Replacing the long-range repulsion in an acyclic C₁₀H₁₂ hydrocarbon by a short-range lower bound

The molecule is C₁₀H₁₂, with the SMILES C=CC=CC(=C)C(=C)C=C. Its 10 carbons, numbered in that order, have one π orbital each, and the nine bonds are 1–2–3–4–5–6, 7–8, 9–10, 5–7 and 7–9. The Hamiltonian is H = −Σ tᵢⱼhᵢⱼ + U Σ nᵢ↑nᵢ↓ + Σ Vᵢⱼ(nᵢ − 1)(nⱼ − 1), where hᵢⱼ = Σσ (c†ᵢσ cⱼσ + h.c.) hops along a bond. The hopping tᵢⱼ is 2.2 eV on 2–3, 4–5, 5–7 and 7–9, and 2.6 eV on the other bonds, with U = 11.26 eV. The geometry is idealized as flat, with bonds of 1.4 Å and 120° angles; 1–2–3–4, 2–3–4–5, 3–4–5–7, 4–5–7–9 and 5–7–9–10 are trans. The last sum has each pair of atoms once. At r Å apart, Vᵢⱼ is Ohno's form U/√(1 + (Ur/14.4)²) rounded to 0.01 eV, which at the shortest distances gives 7.59 eV at 1.40 Å, 5.25 eV at 2.425 Å and 4.68 eV at 2.80 Å.

E₀ is the lowest energy of this finite Pariser–Parr–Pople model with 10 π electrons. How much of the repulsion can a short-range model keep, while staying below it as an operator?

Bounds are rounded outwards (lower ones down, upper ones up), and the uniform repulsion W is rounded down. Errors come from the printed numbers.

Up to one-body terms the repulsion is ½Σᵢⱼ Vᵢⱼnᵢnⱼ, with Vᵢᵢ = U. Some of its rows are:
atom 1: 11.26, 7.59, 5.25, 3.67, 2.87, 2.77, 2.31, 2.20, 1.95, 1.67
atom 2: 7.59, 11.26, 7.59, 5.25, 3.67, 3.28, 2.87, 2.77, 2.31, 1.95
atom 3: 5.25, 7.59, 11.26, 7.59, 5.25, 4.68, 3.67, 3.28, 2.87, 2.31
atom 4: 3.67, 5.25, 7.59, 11.26, 7.59, 5.25, 5.25, 4.68, 3.67, 2.87
atom 5: 2.87, 3.67, 5.25, 7.59, 11.26, 7.59, 7.59, 5.25, 5.25, 3.67
atom 6: 2.77, 3.28, 4.68, 5.25, 7.59, 11.26, 5.25, 3.67, 4.68, 3.28
atom 7: 2.31, 2.87, 3.67, 5.25, 7.59, 5.25, 11.26, 7.59, 7.59, 5.25
atom 8: 2.20, 2.77, 3.28, 4.68, 5.25, 3.67, 7.59, 11.26, 5.25, 4.68

Put xᵢ = nᵢ − 1, so that Σxᵢ = 0; all eigenvalues below are on such neutral vectors. If V − W is positive semidefinite on them, dropping ½x·(V − W)x can only lower the energy. This is Onsager's argument, and it leaves the repulsion W and a one-body potential. The simpler model's ground state, tried in the full H, also gives an upper bound. A uniform on-site W can be as large as V's least eigenvalue, 1.798 eV, whose charge pattern is (0.01, −0.05, 0.17, −0.32, 0.57, −0.23, −0.57, 0.23, 0.31, −0.12). With W = 1.79 eV, the dropped term's mean in H's numerical ground state is spread over V's eigenvectors as follows.

eigenvalue v | ⟨x²⟩ along it | ½(v − 1.79)⟨x²⟩
1.798 | 0.6863 | 0.003
2.432 | 0.6736 | 0.216
2.888 | 0.5808 | 0.319
3.989 | 0.5657 | 0.622
4.424 | 0.5331 | 0.702
6.624 | 0.1891 | 0.457
7.741 | 0.1896 | 0.564
11.549 | 0.0884 | 0.431
19.274 | 0.0312 | 0.273

A small semidefinite program then chooses, for each of three ranges, a W that is positive semidefinite on neutral vectors and makes that mean nearly least, and V − W ⪰ 0 is checked exactly after rounding. The table has each entry where some W isn't 0.

atom or pair | V | W on-site | W up to one bond | W up to two bonds
1 | 11.26 | 5.22 | 6.13 | 10.22
2 | 11.26 | 1.03 | 4.75 | 9.40
3 | 11.26 | 1.94 | 3.78 | 7.34
4 | 11.26 | 2.71 | 3.87 | 3.28
5 | 11.26 | −0.03 | 2.88 | 4.09
6 | 11.26 | 4.79 | 4.32 | 4.17
7 | 11.26 | 1.28 | 3.09 | 6.65
8 | 11.26 | 3.58 | 3.87 | 6.76
9 | 11.26 | 0.78 | 5.81 | 4.01
10 | 11.26 | 4.71 | 7.07 | 4.11
1–2 | 7.59 | 0 | 2.09 | 6.30
2–3 | 7.59 | 0 | 0.99 | 4.92
3–4 | 7.59 | 0 | 0.82 | 1.84
4–5 | 7.59 | 0 | 1.17 | 0.63
5–6 | 7.59 | 0 | 0.30 | 0.68
5–7 | 7.59 | 0 | 0.91 | 2.58
7–8 | 7.59 | 0 | 0.08 | 3.20
7–9 | 7.59 | 0 | 1.39 | 2.56
9–10 | 7.59 | 0 | 3.02 | 0.70
1–3 | 5.25 | 0 | 0 | 3.19
2–4 | 5.25 | 0 | 0 | 0.79
3–5 | 5.25 | 0 | 0 | 0.24
4–6 | 5.25 | 0 | 0 | −1.29
4–7 | 5.25 | 0 | 0 | 0.19
5–8 | 5.25 | 0 | 0 | 0.97
5–9 | 5.25 | 0 | 0 | 0.37
6–7 | 5.25 | 0 | 0 | 0.67
7–10 | 5.25 | 0 | 0 | 0.51
8–9 | 5.25 | 0 | 0 | 0.59

Each interacting model's energy is certified by Barta's inequality in Lieb's cone of spin-reflection-positive states, in about 0.3 s. The best determinant found gives −19.550 eV, which is 1.598 eV above the last row's upper bound. Errors are measured from that bound, as shares of this correlation energy.

W | largest eigenvalue of V − W | dropped term's mean in H's state | Σ⟨nᵢ↑nᵢ↓⟩ in the simpler model | E₀ ≥ | E₀ ≤ | lower bound's error
none (Hartree) | 19.27 | 6.754 | 2.50 | −29.504 | −19.351 | 523%
uniform on-site | 17.48 | 3.587 | 2.16 | −25.335 | −20.403 | 262%
on-site | 16.89 | 2.336 | 1.98 | −23.845 | −20.691 | 169%
up to one bond | 12.16 | 0.968 | 1.87 | −22.228 | −21.009 | 68%
up to two bonds | 8.94 | 0.561 | 1.82 | −21.748 | −21.102 | 38%
all of V | 0.00 | 0.000 | 1.77 | −21.149 | −21.148 | –

Cutting V off in the fluctuations x, while keeping the one-body potential, isn't safe. Taking U alone or U and the bonds' Vᵢⱼ as W leaves least eigenvalues of −9.46 and −10.11 eV in V − W, and gives energies of about −12.164 and −23.902 eV, the first of which is above E₀.